Diffusion coefficient of a generalized exclusion process with up to 3 particles a site

Each site of an infinite chain holds 0 to 3 particles. Strings of adjacent sites change at these rates:
10 ⇌ 01: 1 both ways
11 ⇌ 02: 2 forward, 1 back
12 ⇌ 03: 2 forward, 4 back
20 ⇌ 11: 1 forward, 2 back
21 ⇌ 12: 3 both ways
22 ⇌ 13: 1/2 forward, 2 back
30 ⇌ 21: 4 forward, 2 back
31 ⇌ 22: 2 forward, 1/2 back
32 ⇌ 23: 1 both ways
In equilibrium the sites are independent, and 0, 1, 2, 3 have probabilities 27/43, 9/43, 6/43, 1/43. Particles are conserved, so there is no gap: if nothing else is conserved, hydrodynamics predicts that a wave of small wave number k relaxes at the rate Dk². Bound the Green–Kubo coefficient D.

Bounds are rounded outwards (lower ones down, upper ones up). Percentages come from the printed bounds, and the one after “at least” is rounded down.

The density is 24/43, and the particle number's variance per site is χ = 1230/1849. By the Varadhan–Spohn formula, Dχ is the infimum of ΣPc(d + δG)². The sum is over the forward moves, of probability P, rate c and particle displacement d, and δG is the change in any weighted count G of local patterns. G = 0 gives Dχ ≤ (243/1849) + (81/1849)(2) + (54/1849)(2) + (162/1849) + (54/1849)(3) + (36/1849)(1/2) + (27/1849)(4) + (9/1849)(2) + (6/1849) = 987/1849, so D ≤ 329/410.

Upper bounds. Let N count a pattern, with * for any site. Scaling one count optimally removes b²/A, where b = ΣPc·d·δG and A = ΣPc·δG². For G = N(12) − N(21), the flux Pc, in units of 1/3418801, splits by (d, δG) as (1, −1): 469908, (1, 0): 896001, (1, 1): 322812, (1, 2): 136242. The distinct gains from a pattern of up to 2 sites that contains no 0, alone or less its mirror image:
G | b | A | D ≤
N(12) | 0.01834 | 0.2059 | 0.8000
N(13) | −243/79507 | 0.03496 | 0.8021
N(23) | −324/79507 | 0.01807 | 0.8011
N(12) − N(21) | 0.03668 | 0.3913 | 0.7973
N(13) − N(31) | −486/79507 | 0.06119 | 0.8016
N(23) − N(32) | −648/79507 | 0.04072 | 0.8000
Together, N(12) − N(21), N(23) − N(32) and N(13) − N(31) have A = [[0.3913,0.02736,−0.02053], [0.02736,0.04072,−0.01428], [−0.02053,−0.01428,0.06119]] and b = (0.03668, −648/79507, −486/79507). The weights −A⁻¹b = (−0.109, 0.322, 0.138) remove b·A⁻¹b, and give D ≤ 0.7913.

Lower bounds. Take other reversible rates a, of either sign, on the same moves, such that forward minus backward rates in a window equal h(window less its last site) − h(window less its first). Then ΣPa·δG = 0 for every G, and Cauchy–Schwarz gives Dχ ≥ (ΣPad)²/Σ(Pa²/c).
With each rule padded to 2 sites, take a = 4 for 10→01, 10 for 11→02, 8 for 12→03, 5 for 20→11, 9 for 21→12, 3 for 22→13, 16 for 30→21, 12 for 31→22, 11 for 32→23. Then h = 4[1] + 5[2] + 16[3], where brackets test a pattern. So Dχ ≥ (4224/1849)²/(10.235), and D ≥ 0.7665.

Optimizing over all patterns, or all such rates, within a window:
sites | independent choices of a | D ≥ | D ≤ | seconds
2 | 3 | 0.7674 | 0.7913 | 0.01
3 | 3 | 0.7674 | 0.7902 | 0.08
4 | 24 | 0.7885 | 0.7901 | 1
5 | 78 | 0.7888 | – | 2

So 0.7888 ≤ D ≤ 0.7901, a width of 0.16% of the upper bound. The uncorrelated estimate G = 0 is too high by at least 1.5%. With the same rates at other densities (a on 4 sites, G on 3):
density | bound from G = 0 | D ≥ | D ≤
840/20467 | 0.8902 | 0.8897 | 0.8898
120/829 | 0.7994 | 0.7966 | 0.7968
8/5 | 0.9616 | 0.9284 | 0.9345
120/49 | 1.039 | 1.025 | 1.027